A sum of squares for spinless fermions on a tree of five sites

The c are fermion operators, and n = c†c. There are N particles. Enclose the lowest eigenvalue E₀ of
  (a) H = 2n₁n₂ + 2n₂n₃ + 2n₂n₄ + 2n₄n₅ − (3c†₁c₂ + 3c†₂c₃ + 2c†₂c₄ + 2c†₄c₅ + h.c.); N = 3
  (b) H = −n₁n₂ − n₂n₃ − n₂n₄ − n₄n₅ − (2c†₁c₂ + 2c†₂c₃ + 2c†₂c₄ + 2c†₄c₅ + h.c.); N = 3

Bounds are rounded outwards (lower ones down, upper ones up). Unless stated otherwise, percentages come from the rounded numbers as printed.

(a) The aim is to write the energy as a constant plus squares A†A, whose means cannot be negative. H is unchanged by complex conjugation and the site permutation (1 3). Average the ground state over the group that these generate, and write ≃ between operators that then have equal means. Then H ≃ −12c†₁c₂ − 4c†₂c₄ − 4c†₄c₅ + 4n₁n₂ + 2n₂n₄ + 2n₄n₅. Take
  A₁ = 7c₁ − 12c₂ + 6c₃ + 3c₄ − 4n₃c₂
    A₁†A₁ = 49n₁ + 144n₂ + 36n₃ + 9n₄ + 112n₂n₃ − (84c†₁c₂ − 42c†₁c₃ − 21c†₁c₄ + 72c†₂c₃ + 36c†₂c₄ − 18c†₃c₄ + 28n₃c†₁c₂ + 12n₃c†₂c₄ + h.c.) ≃ 85n₁ + 144n₂ + 9n₄ − 312c†₁c₂ + 84c†₁c₃ + 78c†₁c₄ − 72c†₂c₄ + 112n₁n₂ − 56n₁c†₂c₃ − 24n₁c†₂c₄
  A₂ = 6c†₁ + 12c†₂ + 7c†₃ + 3c†₄ − 4n₁c†₂
    A₂†A₂ = 238 − 116n₁ − 144n₂ − 49n₃ − 9n₄ + 80n₁n₂ − (48c†₁c₂ + 42c†₁c₃ + 18c†₁c₄ + 84c†₂c₃ + 36c†₂c₄ + 21c†₃c₄ − 28n₁c†₂c₃ − 12n₁c†₂c₄ + h.c.) ≃ 238 − 165n₁ − 144n₂ − 9n₄ − 264c†₁c₂ − 84c†₁c₃ − 78c†₁c₄ − 72c†₂c₄ + 80n₁n₂ + 56n₁c†₂c₃ + 24n₁c†₂c₄
  A₃ = 7c†₄ + 5c†₅ − 5n₂c†₄
    A₃†A₃ = 74 − 45n₂ − 49n₄ − 25n₅ + 45n₂n₄ − (35c†₄c₅ − 25n₂c†₄c₅ + h.c.) ≃ 74 − 45n₂ − 49n₄ − 25n₅ − 70c†₄c₅ + 45n₂n₄ + 50n₂c†₄c₅
  A₄ = c†₄c₂ − 6n₄n₅
    A₄†A₄ = n₂ − n₂n₄ + 36n₄n₅ − (6n₅c†₂c₄ + h.c.) ≃ n₂ − n₂n₄ + 36n₄n₅ − 12n₅c†₂c₄
  A₅ = 8 − 8n₅ − 3c†₂c₄ − 7c†₄c₅ + 3n₂n₄
    A₅†A₅ = 64 + 9n₄ − 15n₅ + 48n₂n₄ − 49n₄n₅ − 48n₂n₄n₅ − (24c†₂c₄ + 56c†₄c₅ + 21n₂c†₄c₅ − 24n₅c†₂c₄ + h.c.) ≃ 64 + 9n₄ − 15n₅ − 48c†₂c₄ − 112c†₄c₅ + 48n₂n₄ − 49n₄n₅ − 42n₂c†₄c₅ + 48n₅c†₂c₄ − 48n₂n₄n₅
  (Σn − 3) ≃ −3 + 2n₁ + n₂ + n₄ + n₅, whose mean is 0
Let W = A₁†A₁ + A₂†A₂ + A₃†A₃ + 4A₄†A₄ + A₅†A₅ + 40(Σn − 3), and compare it with the energy term by term:
operator | coefficient in W | in 48H
c†₁c₂ | −312 − 264 = −576 | −576
c†₂c₄ | −72 − 72 − 48 = −192 | −192
c†₄c₅ | −70 − 112 = −182 | −192
n₁n₂ | 112 + 80 = 192 | 192
n₂n₄ | 45 + 4·(−1) + 48 = 89 | 96
n₄n₅ | 4·36 − 49 = 95 | 96
n₁ | 85 − 165 + 40·2 = 0 | 0
c†₁c₃ | 84 − 84 = 0 | 0
c†₁c₄ | 78 − 78 = 0 | 0
n₁c†₂c₃ | −56 + 56 = 0 | 0
n₂ | 144 − 144 − 45 + 4 + 40 = −1 | 0
n₄ | 9 − 9 − 49 + 9 + 40 = 0 | 0
n₁c†₂c₄ | −24 + 24 = 0 | 0
n₅ | −25 − 15 + 40 = 0 | 0
n₂c†₄c₅ | 50 − 42 = 8 | 0
n₅c†₂c₄ | 4·(−12) + 48 = 0 | 0
n₂n₄n₅ | −48 | 0
1 | 238 + 74 + 64 + 40·(−3) = 256 | 0
So 48H ≃ W − 256 + n₂ − 10c†₄c₅ + 7n₂n₄ + n₄n₅ − 8n₂c†₄c₅ + 48n₂n₄n₅. As ⟨W⟩ ≥ 0 and products of n's have means in [0, 1] and the other terms in [−½, ½], E₀ ≥ (−256 − 5 − 4)/48 = −265/48 ≥ −5.5209.

For an upper bound, take the state (unnormalized; a ket lists its sites' occupations, and its own creation operators stand in the order of those sites):
  |11100⟩ − 2|11010⟩ − 3|11001⟩ − 5|10110⟩ − 5|10101⟩ − |10011⟩ − 2|01110⟩ − 3|01101⟩ + |00111⟩ on sites 1, 2, 3, 4 and 5, with ⟨c†₁c₂⟩ = ⟨c†₂c₃⟩ = 25/79, ⟨c†₂c₄⟩ = 11/79, ⟨c†₄c₅⟩ = 37/79, ⟨n₁n₂⟩ = ⟨n₂n₃⟩ = 14/79, ⟨n₂n₄⟩ = 8/79, ⟨n₄n₅⟩ = 2/79
This gives −12·(25/79) − 4·(11/79) − 4·(37/79) = −492/79 from the hopping and 4·(14/79) + 2·(8/79) + 2·(2/79) = 76/79 from the interaction. So ⟨H⟩ = −416/79 ≤ −5.2658.

Hence −5.5209 ≤ E₀ ≤ −5.2658, a gap of 4.1% of the energy that the trial state gains by hopping (6.228). Numerically (uncertified) E₀ ≈ −5.2940, so the lower bound has 89% of the slack. Of the unrounded lower bound's slack in the ground state, in shares rounded to add up, the squares in turn hold 12%, 11%, 26%, 4%, 9%, and the leftover terms 38%.

(b) Average as before. Then H ≃ −8c†₁c₂ − 4c†₂c₄ − 4c†₄c₅ − 2n₁n₂ − n₂n₄ − n₄n₅. Take
  A₁ = 3c₁ − 5c₂ + 4c₃ + 3c₄ + 2n₃c₂
    A₁†A₁ = 9n₁ + 25n₂ + 16n₃ + 9n₄ − 16n₂n₃ − (15c†₁c₂ − 12c†₁c₃ − 9c†₁c₄ + 20c†₂c₃ + 15c†₂c₄ − 12c†₃c₄ − 6n₃c†₁c₂ − 6n₃c†₂c₄ + h.c.) ≃ 25n₁ + 25n₂ + 9n₄ − 70c†₁c₂ + 24c†₁c₃ + 42c†₁c₄ − 30c†₂c₄ − 16n₁n₂ + 12n₁c†₂c₃ + 12n₁c†₂c₄
  A₂ = 3c†₁ + 5c†₂ + 4c†₃ + 3c†₄ + 2n₃c†₂
    A₂†A₂ = 59 − 9n₁ − 25n₂ + 8n₃ − 9n₄ − 24n₂n₃ − (15c†₁c₂ + 12c†₁c₃ + 9c†₁c₄ + 28c†₂c₃ + 15c†₂c₄ + 12c†₃c₄ + 6n₃c†₁c₂ + 6n₃c†₂c₄ + h.c.) ≃ 59 − n₁ − 25n₂ − 9n₄ − 86c†₁c₂ − 24c†₁c₃ − 42c†₁c₄ − 30c†₂c₄ − 24n₁n₂ − 12n₁c†₂c₃ − 12n₁c†₂c₄
  A₃ = 7c†₅ + 8n₅c†₄
    A₃†A₃ = 49 + 15n₅ − 64n₄n₅ − (56c†₄c₅ + h.c.) ≃ 49 + 15n₅ − 112c†₄c₅ − 64n₄n₅
  A₄ = n₂ − n₄ − c†₂c₄ + c†₄c₂ (a G condition, as squares of one-body operators are called)
    A₄†A₄ = 2n₂ + 2n₄ − 4n₂n₄ − (2c†₂c₄ + h.c.) ≃ 2n₂ + 2n₄ − 4c†₂c₄ − 4n₂n₄
  (Σn − 3) ≃ −3 + 2n₁ + n₂ + n₄ + n₅, whose mean is 0
Let W = 3A₁†A₁ + 3A₂†A₂ + 2A₃†A₃ + 15A₄†A₄ − 30(Σn − 3):
operator | in W | in 60H
c†₁c₂ | 3·(−70) + 3·(−86) = −468 | −480
c†₂c₄ | 3·(−30) + 3·(−30) + 15·(−4) = −240 | −240
c†₄c₅ | 2·(−112) = −224 | −240
n₁n₂ | 3·(−16) + 3·(−24) = −120 | −120
n₂n₄ | 15·(−4) = −60 | −60
n₄n₅ | 2·(−64) = −128 | −60
n₁ | 3·25 + 3·(−1) − 30·2 = 12 | 0
c†₁c₃ | 3·24 + 3·(−24) = 0 | 0
c†₁c₄ | 3·42 + 3·(−42) = 0 | 0
n₁c†₂c₃ | 3·12 + 3·(−12) = 0 | 0
n₂ | 3·25 + 3·(−25) + 15·2 − 30 = 0 | 0
n₄ | 3·9 + 3·(−9) + 15·2 − 30 = 0 | 0
n₁c†₂c₄ | 3·12 + 3·(−12) = 0 | 0
n₅ | 2·15 − 30 = 0 | 0
1 | 3·59 + 2·49 − 30·(−3) = 365 | 0
So 60H ≃ W − 365 − 12n₁ − 12c†₁c₂ − 16c†₄c₅ + 68n₄n₅. Thus E₀ ≥ (−365 − 12 − 6 − 8)/60 = −391/60 ≥ −6.5167.

For an upper bound, take the state:
  3|11100⟩ − 5|11010⟩ − 5|11001⟩ − 6|10110⟩ − 5|10101⟩ − 2|10011⟩ − 5|01110⟩ − 5|01101⟩ + 2|00111⟩ on sites 1, 2, 3, 4 and 5, with ⟨c†₁c₂⟩ = ⟨c†₂c₃⟩ = 55/178, ⟨c†₂c₄⟩ = 19/89, ⟨c†₄c₅⟩ = 40/89, ⟨n₁n₂⟩ = ⟨n₂n₃⟩ = 59/178, ⟨n₂n₄⟩ = 25/89, ⟨n₄n₅⟩ = 4/89
This gives −8·(55/178) − 4·(19/89) − 4·(40/89) = −456/89 from the hopping and −2·(59/178) − 25/89 − 4/89 = −88/89 from the interaction. So ⟨H⟩ = −544/89 ≤ −6.1123.

Hence −6.5167 ≤ E₀ ≤ −6.1123, a gap of 7.9% of the energy that the trial state gains by hopping (5.124). Numerically E₀ ≈ −6.1215, so the lower bound has 98% of the slack. The squares hold 19%, 3%, 20%, 19%, and the leftover terms 39%.